Is there a gap in a qutrit chain with the moves 01 ↔ 02 ↔ 12, 10 ↔ 22 and 20 ↔ 21?

Each site of an infinite chain has the states |0⟩, |1⟩, |2⟩, and H = Σhᵢ, where hᵢ acts on 2 consecutive sites as 3P₁ + 3P₂ + 2P₃ + P₄, with orthogonal projectors on
P₁: |01⟩ + 2|02⟩ + 2|12⟩
P₂: |10⟩ − 2|22⟩
P₃: 3|20⟩ − 2|21⟩
P₄: |11⟩
Bound Δ, the infimum of the positive spectrum over all finite defects and domain walls between zero-energy states.

All bounds are rounded outwards (lower ones down, upper ones up). The percentage width comes from the printed bounds, as does the percentage after “at least”, which is rounded down.

Up to period 3, the repeating pattern on which no term acts is 0.

Upper bounds. H maps a finite defect in such patterns only to other shapes and positions of it, and any positive level among these is at least Δ (z is the Bloch phase per step, tried at ±1). A search of hundreds of defects for low levels gave this example:
- …000 12221 000… reaches more than 1000 shapes. Keeping 3, 10, 40, 200, 1000 of them, always adding the narrowest neighbour (widths up to 5, 5, 5, 6, 7), and minimizing ⟨H²⟩/⟨H⟩, which ignores zero modes, gives Δ ≤ 4.34, 0.425, 0.257, 0.212, 0.201, the last at z = −1.

On 3 sites, h₁+h₂ splits the strings on which it acts into connected classes:
the 12 strings connected to 001: eigenvalues 0 (×2), 0.0235, 0.219, 0.914, 1.04, …
the 9 strings connected to 100: eigenvalues 0, 0.125, 0.276, 0.668, 2.04, …
111: 2
201 202 211 212: [[67,26,−36,26], [26,106,0,16], [−36,0,63,0], [26,16,0,76]]/39, characteristic polynomial 507x⁴ − 4056x³ + 11011x² − 11622x + 3600, eigenvalues 0.520, 1.75, 2.23, 3.50

Lower bounds. Let εₘ be the least nonzero level of m consecutive terms with open ends. Terms more than 1 apart commute, so their products are ≥ 0, and ‖h‖ ≤ 3. Squaring the block and adding its translates, as Knabe did, then gives Δ ≥ (mεₘ − 3)/(m − 1), which no length below makes positive. More flexibly, a semidefinite program makes Σᵢⱼhᵢhⱼ/(m − |i − j|) − γΣhᵢ/m + Y⊗1 − 1⊗Y ≥ 0 on the block, where Y acts on the excited states of m − 1 terms, within each class of strings that they connect. Over all translates Y cancels and only distant products are missing, so H² ≥ γH and Δ ≥ γ.
m | largest matrix | εₘ ≥ | in the class of | unknowns in Y | γ | seconds
2 | 12 | 0.0235 | 001 | 4 | fails (≈ −2.4) | 0.01
3 | 40 | 0.0234 | 0001 | 102 | fails (≈ −0.11) | 0.04
4 | 121 | 0.0235 | 00001 | 1562 | 0.164 | 1
5 | 364 | 0.0235 | 000001 | – | not run | 0.2

What mattered at m = 4. Each version of that inequality is limited by a worst block state (uncertified), whose products at distance 0, 1, … add up to about the best γ, in units of its energy. With Y = 0 it has <1, 4, 48, 48% of its energy on successive terms, whereas Y forces equal shares.
version | % of its energy in the leading parts of h | products by distance | γ
Y = 0 | P₁: 46, P₃: 28, P₂: 21, P₄: 5 | 2.628, −3.481, 0.064, 0.001 | none
no products beyond distance 1 | P₂: 60, P₃: 28, P₁: 9, P₄: 3 | 2.660, −3.245 | none
full | P₂: 48, P₃: 32, P₁: 14, P₄: 6 | 2.561, −2.771, 0.340, 0.036 | 0.164

So 0.164 ≤ Δ ≤ 0.201, a width of 18% of the upper bound. The level ε₅ ≤ 0.0236, with ≈0, <1, 6, 44, 50% of its energy on successive terms, lies at least 85% below Δ: the ends put it inside the bulk gap.